Moment bounds for a ligand-bridged pair of spin-3/2 ions, with a hole

The cluster has seven orbitals and seven electrons, with model parameters in eV:
- ions A and B: orbitals d₁, d₂ and d₃ at ε = −7.8; U = 5, J = 0.8
- ligand L: orbital p at ε = −3; U = 3
Each atom has Σ εᵢnᵢ + U Σ nᵢ↑nᵢ↓, plus Kanamori's (U − 5J/2)nᵢnⱼ − 2J Sᵢ·Sⱼ + J(c†ᵢ↑c†ᵢ↓cⱼ↓cⱼ↑ + h.c.) for each pair of its orbitals. The hopping −t Σσ (c†ᵢσ cⱼσ + h.c.) has t = 0.8 for A(d₁)–L(p) and B(d₁)–L(p).

E(S) is this finite model's lowest energy with total spin S, measured from −34.2 eV, the rounded minimum without hopping. Do high-degree operators on single atoms or bilinears between atoms give the better lower bound?

Bounds are rounded outwards (lower ones down, upper ones up, after a tiny safety margin that can shift even round values). Gaps and percentages come from the printed numbers, and those marked ≤ are rounded up.

Writing n(s) for n electrons with spin s, the interacting atoms have these lowest energies at and near their fillings:
- A and B: 2(0) at −11.4; 2(1) at −13; 3(1/2) at −13.2; 3(3/2) at −15.6; 4(0) at −10; 4(1) at −11.6
- L: 0(0) at 0; 1(1/2) at −3; 2(0) at −3

Without hopping, a lowest state has 3(3/2) on A, 1(1/2) on L and 3(3/2) on B, at −15.6 − 3 − 15.6. With it, numerical eigenvectors give E(1/2) ≤ −0.53700, E(3/2) ≤ −0.62743, E(5/2) ≤ −0.71341 and E(7/2) ≤ 0.0001. For certified lower bounds we minimize ⟨H⟩ over symmetric moments that make ⟨X†Y⟩ positive semidefinite for X and Y in one list for the whole cluster, in a state annihilated by Σnᵢ − 7, by the total Sᶻ − S and S⁺, and by operators that lead to an impossible sector. The list always has 1, c, c† and the bilinears within each atom.

One route adds the bilinears between atoms, which gives the D, Q and G conditions. The other makes each interacting atom's density matrix positive, and adds the spin-½ parts of its cubic operators c†cc and quintic ones c†c†ccc, with adjoints, in which just one orbital, a hopping one, appears an odd number of times. For example, with A's orbitals numbered in order, the commutator of c₁↑ with that atom's energy is −7.8c₁↑ + 5n₁↓c₁↑ + 2.6n₂↑c₁↑ + 3.4n₂↓c₁↑ − 0.8S⁻₂c₁↓ + 0.8c†₁↓c₂↓c₂↑ + 2.6n₃↑c₁↑ + 3.4n₃↓c₁↑ − 0.8S⁻₃c₁↓ + 0.8c†₁↓c₃↓c₃↑. Spin dressing adds Sᶻc↑ + S⁻c↓, with an ion's spin and another atom's hopping electron.

constraints | moments for each S | seconds | E(1/2) ≥ | E(3/2) ≥ | E(5/2) ≥ | gap/|E(5/2)|
atomic density matrices | 90, 90, 90 | 0.5 | −2.263 | −2.263 | −1.778 | 149%
those + cubic | 136, 136, 136 | 1.1 | −0.842 | −0.836 | −0.7288 | 2.2%
those + cubic + quintic | 386, 386, 386 | 3.9 | −0.837 | −0.830 | −0.7276 | 2.0%
DQG | 96, 96, 96 | 0.6 | −0.650 | −0.7082 | −0.71342 | ≤0.01%
DQG + atomic density matrices | 134, 134, 134 | 1.1 | −0.649 | −0.7056 | −0.71342 | ≤0.01%
both routes | 412, 412, 412 | 4.4 | −0.6366 | −0.6920 | −0.71342 | ≤0.01%
both + spin dressing | 529, 529, 529 | 7.2 | −0.5888 | −0.6592 | −0.71342 | ≤0.01%

For the sextet, which hopping takes down to −0.713 eV, DQG ends within 0.01 meV, while the atomic route leaves 14.19 meV. The trial states put the quartet 85.98 meV above the sextet, and the table proves at least 54.21 meV. These are some uncertified optimal moments for S = 5/2, each rounded on its own, where a hop is Σσ (c†c + h.c.).

mean of | first row | with cubic | DQG | last row | trial state, symmetrized
electrons in A(d₁) | 1.000 | 0.942 | 0.944 | 0.944 | 0.944
electrons in A(d₂) | 1.000 | 1.000 | 1.000 | 1.000 | 1.000
electrons in L(p) | 1.000 | 1.116 | 1.112 | 1.112 | 1.112
spin squared on A | 3.581 | 3.578 | 3.584 | 3.584 | 3.584
hop A(d₁)–L(p) | 1.280 | 0.821 | 0.812 | 0.812 | 0.812
spin product of A and B | 1.435 | 2.001 | 2.106 | 2.106 | 2.106

Scaling every hopping changes the comparison as follows.

S | factor | E(S) ≤ | with cubic | gap | DQG | gap
1/2 | 0.25 | −0.0350 | −0.0602 | 72% | −0.0465 | 33%
1/2 | 0.5 | −0.1389 | −0.2339 | 68% | −0.1792 | 29%
1/2 | 2 | −1.9067 | −2.586 | 36% | −2.098 | 10%
1/2 | 4 | −5.7056 | −6.693 | 17% | −5.863 | 2.8%
3/2 | 0.25 | −0.0419 | −0.0592 | 41% | −0.0517 | 23%
3/2 | 0.5 | −0.1655 | −0.2310 | 40% | −0.1982 | 20%
3/2 | 2 | −2.1246 | −2.575 | 21% | −2.237 | 5.3%
3/2 | 4 | −6.0328 | −6.679 | 11% | −6.1129 | 1.3%
5/2 | 0.25 | −0.048904 | −0.04977 | 1.8% | −0.048905 | ≤0.01%
5/2 | 0.5 | −0.19180 | −0.1965 | 2.5% | −0.19181 | ≤0.01%
5/2 | 2 | −2.32180 | −2.3472 | 1.1% | −2.32181 | ≤0.01%
5/2 | 4 | −6.33077 | −6.3563 | 0.40% | −6.33078 | ≤0.01%